Is there a bond in the 5gσg state of Li₂⁵⁺?

An electron in ℝ³ has H = −½Δ − 3/r_A − 3/r_B in atomic units, with A and B fixed R apart. In ξ = (r_A+r_B)/R and η = (r_B−r_A)/R, the level that becomes 5g in the united atom, 5gσg, has axial angular momentum m = 0, no node in ξ and 4 nodes in η. With its energy E(R), does W = E + 9/R have a well, or dip under its limit at infinite R?

Bounds are rounded outwards (lower ones down, upper ones up), with distances after "good to" rounded up. The percentage and the limit on t come from the printed numbers, and are rounded down.

At large R, 5gσg becomes the symmetric pair of n = 3 parabolic states with n₁ = 0, n₂ = 2, at −1/2. There W ≈ −1/2 + 6/R − 9/R² − 24/R³ (uncertified), which repels at long range through the charges 3 and 2 of the fragments.

With E = −2p²/R², 2r_Ar_B(H−E) is the sum of X = −∂(ξ²−1)∂ + p²(ξ²−1) − 6Rξ on ξ > 1 and Y = −∂(1−η²)∂ + p²(1−η²) on |η| < 1. X's lowest eigenvalue α and Y's fifth β grow with p and cancel at the level, so 5gσg lies above a trial energy exactly when α + β > 0 there. On Laguerre and Legendre series, X and Y are diagonal plus a sum of squares. Dropping the squares beyond a cut gives exact floors under α and β, and zeroing the coefficients beyond it gives ceilings. At R = 14, cuts at N Laguerre and L Legendre terms of the right parity give:
N | L | W ≥ | W ≤ | above −1/2?
2 | 4 | −0.196 | −0.119 | yes
2 | 5 | −0.188 | −0.145 | yes
2 | 6 | −0.154 | −0.149 | yes
3 | 7 | −0.151 | −0.149 | yes

By the virial theorem the product RE falls as R grows, with slope −⟨−½Δ⟩. So a floor under E at R keeps W ≥ −1/2 inwards as far as (RE + 9)/(−1/2). From R = 80:
E(80) ≥ −0.539, so RW ≥ 80×(−0.539) + 9 = −34.12, good to 69.
E(69) ≥ −0.546, so RW ≥ 69×(−0.546) + 9 = −28.674, good to 58.
E(58) ≥ −0.555, so RW ≥ 58×(−0.555) + 9 = −23.19, good to 47.
E(47) ≥ −0.569, so RW ≥ 47×(−0.569) + 9 = −17.743, good to 36.
E(36) ≥ −0.591, so RW ≥ 36×(−0.591) + 9 = −12.276, good to 25.
E(25) ≥ −0.637, so RW ≥ 25×(−0.637) + 9 = −6.925, good to 14.
E(14) ≥ −0.793, so RW ≥ 14×(−0.793) + 9 = −2.102, good to 4.3.
E(4.3) ≥ −0.968, so RW ≥ 4.3×(−0.968) + 9 = 4.8376, which isn't negative.
These 8 steps (20 ms) prove W ≥ −1/2 for all R ≤ 80. They exclude neither a well above −1/2 nor one beyond 80. The 6/R alone would allow steps of 6/(1/2) ≈ 12; the first is 11, and the shortest but the last 9.7.

At R = 14, E ≤ −0.7928 lies at least 0.292 under −1/2, which is at least 45.4% of the repulsion 9/14. Multiplying both charges by t and dividing R by t multiplies E by t² and the repulsion by t³, so 5gσg would dip under its limit for t < 0.454.